Sharing out the kinetic energy in H₅⁴⁺ as a piece of the face-centred cubic lattice

Nuclei 1–5, each of charge 1, are fixed at (0,1,1), (1,1,0), (1,1,2), (2,0,0) and (2,2,2), in units of 1/√2. An electron in ℝ³, at distances r₁, …, r₅ from them, has H = −½Δ − 1/r₁ − … − 1/r₅ in atomic units. How well do fragments of fewer than 5 nuclei bound its ground energy E from below?

Bounds are rounded outwards (lower ones down, upper ones up). Gaps, and the percentages of them closed, come from the printed bounds.

The point group C₂ makes the sites within {2,3} and {4,5} equivalent. The distances are
site | to 1 | to 2 | to 3 | to 4 | to 5
1 | 0 | 1 | 1 | 1.73 | 1.73
2 | 1 | 0 | 1.41 | 1 | 1.73
4 | 1.73 | 1 | 1.73 | 0 | 2

If H is an average of Hamiltonians with charges on fewer sites, E is at least the average of their ground energies, since H's ground state is a trial state for each of these fragments. If each fragment's weight is shared among its images under C₂, it's enough to match the total charges 1 on {1}, 2 on {2,3} and 2 on {4,5}. Single atoms do best with charge 5 each and the weights 1/5, 2/5 and 2/5, which gives E ≥ −12.5. For more sites, a search with linear programs picks weights, and charges in steps of 0.5. Pairs are certified in spheroidal coordinates, larger fragments by Birman–Schwinger.

With nearest-neighbour pairs:
−½Δ − 3/r₁ − 2/r₂ (sites 1 apart) ≥ −6.651, weight 1/3
−½Δ − 2/r₂ − 3/r₄ (sites 1 apart) ≥ −6.651, weight 2/3
The charges add up: (1/3)(3) = 1 on {1}; (1/3)(2) + (2/3)(2) = 2 on {2,3}; (2/3)(3) = 2 on {4,5}. So E ≥ −(1/3)(6.651) − (2/3)(6.651) ≥ −6.651.

With all pairs:
−½Δ − 2.5/r₁ − 2.5/r₄ (sites 1.73 apart) ≥ −4.805, weight 2/5
−½Δ − 2.5/r₂ − 2.5/r₃ (sites 1.41 apart) ≥ −5.267, weight 1/5
−½Δ − 2.5/r₂ − 2.5/r₅ (sites 1.73 apart) ≥ −4.805, weight 2/5
The charges add up: (2/5)(2.5) = 1 on {1}; (1/5)(5) + (2/5)(2.5) = 2 on {2,3}; (2/5)(2.5) + (2/5)(2.5) = 2 on {4,5}. So E ≥ −(2/5)(4.805) − (1/5)(5.267) − (2/5)(4.805) ≥ −4.898.

With triples:
−½Δ − 1/r₁ − 1.5/r₂ − 1.5/r₃ (sites 1, 1, 1.41 apart) ≥ −3.578, weight 1/5
−½Δ − 2/r₁ − 2/r₄ − 2/r₅ (sites 1.73, 1.73, 2 apart) ≥ −4.690, weight 2/5
−½Δ − 1.5/r₂ − 2/r₃ − 1/r₄ (sites 1.41, 1, 1.73 apart) ≥ −3.916, weight 2/5
The charges add up: (1/5)(1) + (2/5)(2) = 1 on {1}; (1/5)(3) + (2/5)(3.5) = 2 on {2,3}; (2/5)(4) + (2/5)(1) = 2 on {4,5}. So E ≥ −(1/5)(3.578) − (2/5)(4.690) − (2/5)(3.916) ≥ −4.158.

With quadruples:
−½Δ − 0.5/r₁ − 1/r₂ − 1.5/r₃ − 1/r₄ (sites 1, 1, 1.73, 1.41, 1, 1.73 apart) ≥ −3.161, weight 4/17
−½Δ − 1/r₁ − 1/r₂ − 1.5/r₃ − 1/r₄ ≥ −3.734, weight 6/17
−½Δ − 1.5/r₁ − 1/r₂ − 1.5/r₄ − 2/r₅ (sites 1, 1.73, 1.73, 1, 1.73, 2 apart) ≥ −4.727, weight 6/17
−½Δ − 1.5/r₂ − 1.5/r₃ − 1.5/r₄ − 1.5/r₅ (sites 1.41, 1, 1.73, 1.73, 1, 2 apart) ≥ −4.998, weight 1/17
The charges add up: (4/17)(0.5) + (6/17)(1) + (6/17)(1.5) = 1 on {1}; (4/17)(2.5) + (6/17)(2.5) + (6/17)(1) + (1/17)(3) = 2 on {2,3}; (4/17)(1) + (6/17)(1) + (6/17)(3.5) + (1/17)(3) = 2 on {4,5}. So E ≥ −(4/17)(3.161) − (6/17)(3.734) − (6/17)(4.727) − (1/17)(4.998) ≥ −4.024.

All 5 nuclei together, with 11 Sturmian shells each, give −3.8874 ≤ E ≤ −3.8838 in 1.8 s. Gaps are measured from −3.8838.
fragments | site sets tried | lower | gap/(−E) | previous gap closed | added time
atoms | 3 | −12.5 | 222% | – | –
nearest-neighbour pairs | 2 | −6.651 | 71% | 68% | 0.2 s
all pairs | 6 | −4.898 | 26% | 63% | 0.2 s
triples | 6 | −4.158 | 7.1% | 73% | 18 s
quadruples | 3 | −4.024 | 3.6% | 49% | 14 s

By weight, the chosen pairs are 1.67 apart, against 1.43 over all 10 pairs. Searching again without one pair and its equivalents takes −4.898 to −5.313 for {1,4}, −5.087 for {2,3} and −4.935 for {2,5}. The pair bound lets each fragment choose its own state, with these uncertified moments:
state | ⟨−½Δ⟩ | ⟨1/r⟩ at 1 | ⟨1/r⟩ at 2,3 | ⟨1/r⟩ at 4,5
{1,4}, charges 2.5, 2.5 | 2.73 | 1.51 | – | 1.51
{2,3}, charges 2.5, 2.5 | 2.80 | – | 1.61 | –
{2,5}, charges 2.5, 2.5 | 2.73 | – | 1.51 | 1.51
all 5 | 1.2 | 1.15 | 1.16 | 0.821
On average they pay 2.74 of kinetic energy for 7.64 of attraction, where the real state pays 1.2 for 5.1.

The nuclei repel by at least 7.516, so the −6.651 from nearest-neighbour pairs, unlike the atoms' bound, puts this geometry above −0.5, the energy of hydrogen and 4 distant bare nuclei.